Building Bazley's bound for ¹Σ⁺ and ³Σ⁺ in LiH₆⁷⁺ (line, R = 1.5 bohr)

Two electrons move in the continuum around fixed nuclei: Li, H(1), H(2), H(3), H(4), H(5) and H(6) lie on a line in that order, with spacing R, where R = 1.5. In atomic units Ĥ = h₁ + h₂ + 1/r₁₂, with h = −∇²/2 − 3/r_Li − 1/r_H(1) − 1/r_H(2) − 1/r_H(3) − 1/r_H(4) − 1/r_H(5) − 1/r_H(6). Energies omit the nuclear repulsion, 5·1/1.5 + 3/1.5 + 4·1/3 + 3/3 + 3·1/4.5 + 3/4.5 + 2·1/6 + 3/6 + 1/7.5 + 3/7.5 + 3/9 = 10.7. The point group is C∞v, of whose rotations about the z axis only multiples of 45° are used to sort the states. In each of the sectors ¹Σ⁺ (totally symmetric) and ³Σ⁺, the levels are E₀ ≤ E₁ ≤ …, with each multiplet counted once. Which configurations carry the lower bound on E₀?

Bounds are rounded outwards (lower ones down, upper ones up). Gaps and percentages come from the printed numbers.

The states of h below −2.9 are counted by the eigenvalues above 1 of its Birman–Schwinger kernel. Expanding that in 1995 Sturmians, with a bound on the rest, shows that eigenvalue number 5 is at most 0.987, so there are only 4: 4×σ. Gaussian orbitals |i⟩ approximate those, and 3×π + 9×σ more, marked °, allow for correlation. Bounds on their residuals prove h ≥ Σ eᵢ|i⟩⟨i| − 2.9(1 − P), where P projects on all 19. These are the main ones used below, with their radius about the centre of charge, their mean inverse distance from each kind of centre (which shows where they sit) and their e:

orbital | √⟨r²⟩ | ⟨1/r_Li⟩ | ⟨1/r_H(1)⟩ | ⟨1/r_H(2)⟩ | ⟨1/r_H(3)⟩ | ⟨1/r_H(4)⟩ | ⟨1/r_H(5)⟩ | ⟨1/r_H(6)⟩ | e
1σ | 3.51 | 2.98 | 0.69 | 0.34 | 0.22 | 0.17 | 0.13 | 0.11 | −6.150
2σ | 1.99 | 0.59 | 1.16 | 0.90 | 0.48 | 0.28 | 0.19 | 0.15 | −3.711
3σ | 2.14 | 0.34 | 0.53 | 0.59 | 0.95 | 0.74 | 0.40 | 0.24 | −3.353
4σ | 2.97 | 0.31 | 0.44 | 0.61 | 0.52 | 0.77 | 0.69 | 0.36 | −3.029
5σ° | 3.4 | 0.34 | 0.40 | 0.66 | 0.66 | 0.55 | 0.89 | 0.58 | −2.650
6σ° | 3.7 | 1.09 | 0.58 | 0.37 | 0.36 | 0.33 | 0.25 | 0.32 | −2.234
7σ° | 3.6 | 0.71 | 0.48 | 0.50 | 0.59 | 0.65 | 0.45 | 0.61 | −2.186
8σ° | 3.0 | 0.63 | 0.99 | 0.62 | 0.55 | 0.35 | 0.28 | 0.31 | −1.753
10σ° | 3.2 | 0.45 | 0.74 | 0.47 | 0.55 | 0.92 | 0.41 | 0.46 | −1.432
12σ° | 3.0 | 1.00 | 0.54 | 0.47 | 0.73 | 0.72 | 0.35 | 0.34 | −0.942

Without repulsion a configuration has its bare energy, the sum of its e. A state with an electron outside P is only known to lie above −6.150 − 2.9 = −9.050, a ceiling on every bound from these orbitals. Bazley's projection restores part of the repulsion: by Cauchy–Schwarz, 1/r₁₂ is at least the operator that is (Q r₁₂ Q)⁻¹ on a set Q of configurations and 0 elsewhere, so that replacement lowers every level. A bound is set either by an eigenvalue of the matrix inside Q or by something left outside. Q starts from the lowest configuration. Each later step adds the lowest one outside if that holds the bound down, and otherwise the one that gains most at that step. The first few give a certificate: with their bare energies D on a diagonal and a rounded matrix M ≥ Q r₁₂ Q, completing squares in D + M⁻¹ − x leaves as many negative ones as there are eigenvalues below x. That is done with the exact M⁻¹ and shown rounded, without terms under 0.0005, and rounding M and x can leave it a little below the table's row for the same configurations. The conclusions use each table's last row, and not these short certificates.

¹Σ⁺ has 13·14/2 (σ⊗σ) + 3·4/2 (π⊗π) = 97 configurations. From above, 256 correlated Gaussians give −10.6022, which leaves 1.6978 to recover from bare (1σ)².

added to Q | its bare energy | bound set by | E₀ ≥ | recovered
(1σ)² | −6.150 − 6.150 = −12.300 | Q's matrix | −10.944 | 79.9%
1σ 6σ° | −6.150 − 2.234 = −8.384 | Q's matrix | −10.928 | 80.8%
1σ 7σ° | −6.150 − 2.186 = −8.336 | Q's matrix | −10.894 | 82.8%
1σ 2σ | −6.150 − 3.711 = −9.861 | Q's matrix | −10.886 | 83.3%
1σ 8σ° | −6.150 − 1.753 = −7.903 | Q's matrix | −10.879 | 83.7%
1σ 10σ° | −6.150 − 1.432 = −7.582 | Q's matrix | −10.872 | 84.1%
1σ 12σ° | −6.150 − 0.942 = −7.092 | Q's matrix | −10.860 | 84.8%
all 97 |  | Q's matrix | −10.781 | 89.5%

For the first three, with x = −10.896:

rows of M | rows of M⁻¹, to four decimals | diagonal of D + M⁻¹ − x
0.738  −0.163  −0.143 | 1.4197  0.1850  0.1232 | 0.0157
−0.163  2.554  −1.956 | 0.1850  0.6057  0.2642 | 3.1177
−0.143  −1.956  4.584 | 0.1232  0.2642  0.3347 | 2.8947

The quadratic form is about 3.118(v₂ + 0.059v₁ + 0.085v₃)² + 2.872(v₃ + 0.037v₁)² + 0.0007v₁². Outside Q nothing is below 1σ 2σ at −9.861, so E₀ ≥ −10.896, against the table's −10.894.

³Σ⁺ has 13·12/2 (σ⊗σ) + 3·2/2 (π⊗π) = 81 configurations. From above, 256 correlated Gaussians give −9.4310, which leaves 0.4300 to recover from bare 1σ 2σ.

added to Q | its bare energy | bound set by | E₀ ≥ | recovered
1σ 2σ | −6.150 − 3.711 = −9.861 | 1σ 3σ | −9.503 | 83.3%
1σ 3σ | −6.150 − 3.353 = −9.503 | Q's matrix | −9.445 | 96.7%
2σ 6σ° | −3.711 − 2.234 = −5.945 | Q's matrix | −9.443 | 97.2%
2σ 5σ° | −3.711 − 2.650 = −6.361 | Q's matrix | −9.443 | 97.2%
2σ 4σ | −3.711 − 3.029 = −6.740 | Q's matrix | −9.442 | 97.4%
2σ 3σ | −3.711 − 3.353 = −7.064 | Q's matrix | −9.441 | 97.7%
1σ 8σ° | −6.150 − 1.753 = −7.903 | Q's matrix | −9.441 | 97.7%
all 81 |  | Q's matrix | −9.436 | 98.8%

For the first three, with x = −9.445:

rows of M | rows of M⁻¹, to four decimals | diagonal of D + M⁻¹ − x
2.35  −0.86  −0.20 | 0.4613  0.0909  0.0300 | 0.0453
−0.86  4.37  −0.01 | 0.0909  0.2467  0.0066 | 0.1887
−0.20  −0.01  3.11 | 0.0300  0.0066  0.3235 | 3.8235

The quadratic form is about 3.823(v₃ + 0.008v₁ + 0.002v₂)² + 0.189(v₂ + 0.481v₁)² + 0.0014v₁². Outside Q nothing is below 1σ 4σ at −9.179, so E₀ ≥ −9.445, against the table's −9.443.

Taking out of the full Q every configuration with an orbital of one symmetry lowers the bounds by:

orbitals | ¹Σ⁺ | ³Σ⁺
σ | 1.519 (to bare (1σ)²) | 0.425 (to bare 1σ 2σ)
π | 0.020 | under 0.001

The full bounds took 100 s. In the vector that attains each (uncertified), the slack comes from the projected repulsion and from replacing h by e. Those two parts reach from the unrounded bound up to that vector's own true energy, and so need not add up to the gap to the Gaussians' upper bound. That gap is also given relative to the ionization energy (the ion's ground energy, from a separate trial function, less this level's upper bound: −6.148 + 10.602 = 4.454 for ¹Σ⁺, −6.148 + 9.431 = 3.283 for ³Σ⁺).

sector | leading weights | true − projected repulsion | ⟨h₁ + h₂⟩ − bare | gap
¹Σ⁺ | (1σ)² 0.978, 1σ 2σ 0.0082, 1σ 6σ° 0.0037 | 1.6374 − 1.4441 = 0.1933 | 0.0129 | 0.1788 (4.0%)
³Σ⁺ | 1σ 2σ 0.762, 1σ 3σ 0.235, 1σ 4σ 0.0012 | 0.3403 − 0.3388 = 0.0015 | 0.0029 | 0.0050 (0.15%)